Forces and potentials from energy bounds for ¹A₁, ³B₂ and ³B₁ in two electrons on charges 3/2, 3/2, 3/2, 3/2 and 1 (trigonal bipyramid, R = 1.5 bohr)

Two electrons move in the continuum around fixed point charges: X(1) and X(2) are the poles of a trigonal bipyramid with every edge R, and X(3), X(4) and X(5) go round its equator, where R = 1.5. In atomic units Ĥ = h₁ + h₂ + 1/r₁₂, with h = −∇²/2 − (3/2)/r_X(1) − (3/2)/r_X(2) − (3/2)/r_X(3) − (3/2)/r_X(4) − 1/r_X(5). Energies omit the Coulomb energy among the centres, 4·(3/2)/1.5 + 5·(9/4)/1.5 + (9/4)/2.449 ≈ 12.419. The point group is C2v, with X(1) at (0, 1.22, 0.06), X(3) at (0.75, 0, −0.37) and X(5) at (0, 0, 0.93) and the others placed by symmetry. In each of the sectors ¹A₁ (totally symmetric), ³B₂ (transforming like y) and ³B₁ (transforming like x), the levels are E₀ ≤ E₁ ≤ …, with each multiplet counted once. What does an enclosure of E₀ prove about the exact state?

Bounds are rounded outwards (lower ones and ρ down, upper ones up), and the factor 2λ + 2c − s is rounded up. Relative widths come from the printed numbers.

Certified lower bounds on the levels of h include −5.418 (1a₁), −4.216 (1b₂), −4.022 (1b₁), −3.721 (2a₁), −3.232 (3a₁), −2.379 (2b₂) and −2.346 (2b₁). Their sums bound the levels of Ĥ, as the repulsion is positive. Bazley's projection, 1/r₁₂ ≥ (Q r₁₂ Q)⁻¹ with Q spanned by the pairs of 32 orbitals, restores part of it:

sector | some low configurations without repulsion | Bazley's E₀ ≥ | Bazley's E₁ ≥
¹A₁ | (1a₁)² −10.836, 1a₁ 2a₁ −9.139, 1a₁ 3a₁ −8.650 | −9.976 | −8.360
³B₂ | 1a₁ 1b₂ −9.634, 1b₂ 2a₁ −7.937, 1a₁ 2b₂ −7.797 | −9.046 | −7.364
³B₁ | 1a₁ 1b₁ −9.440, 1a₁ 2b₁ −7.764, 1b₁ 2a₁ −7.743 | −8.812 | −7.249

A normalized ψ of K correlated Gaussians has λ = ⟨Ĥ⟩ and r = (Ĥ − λ)ψ. Even with half its kinetic energy, h is certified to stay above −6.6. So with T the electrons' kinetic energy and any s > 0, Ĥ + c ≥ (T + s)/2 for c = 13.2 + s/2. Given ρ ≤ E₁ and μ ≥ ⟨r|(Ĥ + c)⁻¹|r⟩, the weighted Temple inequality bounds λ − E₀ by ε = μ(ρ + c)/(ρ − λ). Where Bazley's bound on E₀ is closer, ε is the distance to that. The part χ of ψ orthogonal to the exact state lies above ρ and has ⟨χ|Ĥ − E₀|χ⟩ ≤ ε, so ‖χ‖² ≤ b = ε/(ρ − λ) and ⟨χ|T|χ⟩ ≤ τ = 2ε + (2λ + 2c − s)b. By hydrogen's inequality ⟨χ|1/r|χ⟩ ≤ ‖χ‖‖∇χ‖, its 1/r₁₂ is at most √(bτ), and its Σ1/r over both electrons twice that. For an operator A ≥ 0, √⟨A⟩ obeys the triangle inequality, so the exact mean lies between the two values (√⟨ψ|A|ψ⟩ ± √⟨χ|A|χ⟩)², once the larger is divided by 1 − b. Each step is rounded outwards, with μ covering the rounding of λ, and each ± has one more unit in its last digit for the rounding of the root before it.

¹A₁ has ρ = −8.36, s = 2 and c = 14.2. Some smaller bases give:

K | λ | μ | ε | b | τ | √(T in ψ) ± √τ | exact T
32 | −9.93222 | 0.00218 | 0.00810 | 0.00516 | 0.0500 | 1.562 ± 0.225 | [1.7, 3.3]
64 | −9.93289 | 0.000316 | 0.00118 | 0.000751 | 0.00728 | 1.5623 ± 0.0855 | [2.18, 2.72]
128 | −9.932998 | 3.67×10⁻⁵ | 0.000137 | 8.71×10⁻⁵ | 0.000844 | 1.5623 ± 0.0292 | [2.35, 2.54]

At K = 256 (140 s), λ = −9.9330094 and μ = 5.65×10⁻⁶. Rounding up, ε = 0.0000210, b = 0.0000210/1.5730094 = 1.34×10⁻⁵, τ = 2·0.0000210 + 6.54·1.34×10⁻⁵ = 0.000130 and √(bτ) = 4.18×10⁻⁵.

A | mean in ψ | its root ± √(bound in χ) | exact mean | relative width
T | 2.44089 | 1.5623 ± 0.0116 | [2.404, 2.478] | 3.0%
1/r₁₂ | 0.832255 | 0.91228 ± 0.00648 | [0.820, 0.845] | 3.0%
Σ1/r_X(1) | 1.680045 | 1.29617 ± 0.00916 | [1.656, 1.704] | 2.9%
Σ1/r_X(3) | 2.136608 | 1.46171 ± 0.00916 | [2.109, 2.164] | 2.6%
Σ1/r_X(5) | 1.756195 | 1.32522 ± 0.00916 | [1.732, 1.781] | 2.8%

³B₂ has ρ = −7.364, s = 2 and c = 14.2. Some smaller bases give:

K | λ | μ | ε | b | τ | √(T in ψ) ± √τ | exact T
32 | −9.02692 | 0.00127 | 0.00523 | 0.00315 | 0.0368 | 1.777 ± 0.193 | [2.5, 3.9]
64 | −9.027365 | 0.000196 | 0.000806 | 0.000485 | 0.00567 | 1.7769 ± 0.0754 | [2.89, 3.44]
128 | −9.027427 | 2.76×10⁻⁵ | 0.000114 | 6.86×10⁻⁵ | 0.000801 | 1.7769 ± 0.0285 | [3.05, 3.26]

At K = 256 (140 s), λ = −9.0274361 and μ = 4.05×10⁻⁶. Rounding up, ε = 0.0000167, b = 0.0000167/1.6634361 = 1.01×10⁻⁵, τ = 2·0.0000167 + 8.35·1.01×10⁻⁵ = 0.000118 and √(bτ) = 3.46×10⁻⁵.

A | mean in ψ | its root ± √(bound in χ) | exact mean | relative width
T | 3.15756 | 1.7770 ± 0.0110 | [3.118, 3.197] | 2.5%
1/r₁₂ | 0.583248 | 0.76371 ± 0.00590 | [0.574, 0.593] | 3.3%
Σ1/r_X(1) | 1.969131 | 1.40326 ± 0.00833 | [1.945, 1.993] | 2.4%
Σ1/r_X(3) | 1.768583 | 1.32988 ± 0.00833 | [1.746, 1.791] | 2.5%
Σ1/r_X(5) | 1.555097 | 1.24704 ± 0.00833 | [1.534, 1.576] | 2.7%

³B₁ has ρ = −7.249, s = 2 and c = 14.2. Some smaller bases give:

K | λ | μ | ε | b | τ | √(T in ψ) ± √τ | exact T
32 | −8.79010 | 0.00171 | 0.00772 | 0.00501 | 0.0597 | 1.848 ± 0.246 | [2.5, 4.5]
64 | −8.79067 | 0.000245 | 0.00111 | 0.000720 | 0.00858 | 1.8482 ± 0.0928 | [3.08, 3.78]
128 | −8.790754 | 3.85×10⁻⁵ | 0.000174 | 0.000113 | 0.00135 | 1.8482 ± 0.0369 | [3.28, 3.56]

At K = 256 (130 s), λ = −8.7907663 and μ = 6.65×10⁻⁶. Rounding up, ε = 0.0000300, b = 0.0000300/1.5417663 = 1.95×10⁻⁵, τ = 2·0.0000300 + 8.82·1.95×10⁻⁵ = 0.000232 and √(bτ) = 6.73×10⁻⁵.

A | mean in ψ | its root ± √(bound in χ) | exact mean | relative width
T | 3.41602 | 1.8482 ± 0.0154 | [3.35, 3.48] | 3.8%
1/r₁₂ | 0.628222 | 0.79260 ± 0.00822 | [0.615, 0.642] | 4.3%
Σ1/r_X(1) | 1.46311 | 1.2096 ± 0.0118 | [1.434, 1.492] | 4.0%
Σ1/r_X(3) | 2.30214 | 1.5173 ± 0.0118 | [2.266, 2.339] | 3.2%
Σ1/r_X(5) | 1.53923 | 1.2407 ± 0.0118 | [1.510, 1.569] | 3.8%

The total energy E is E₀ ∈ [λ − ε, λ] plus the centres' own [12.4185, 12.4186]. The virial theorem gives the force on a uniform stretch, −R dE/dR = E + ⟨T⟩:

state | E | E + ⟨T⟩ | dE/dR | the frame tends to
¹A₁ | [2.4854, 2.4856] | [4.8894, 4.9636] | [−3.310, −3.259] | expand
³B₂ | [3.3910, 3.3912] | [6.5090, 6.5882] | [−4.393, −4.339] | expand
³B₁ | [3.6277, 3.6279] | [6.9777, 7.1079] | [−4.739, −4.651] | expand

The exact means are ordered (with overlapping ones in braces) as follows.
T: ¹A₁ < ³B₂ < ³B₁
1/r₁₂: ³B₂ < ³B₁ < ¹A₁
Σ1/r_X(1): ³B₁ < ¹A₁ < ³B₂
Σ1/r_X(3): ³B₂ < ¹A₁ < ³B₁
Σ1/r_X(5): {³B₁, ³B₂} < ¹A₁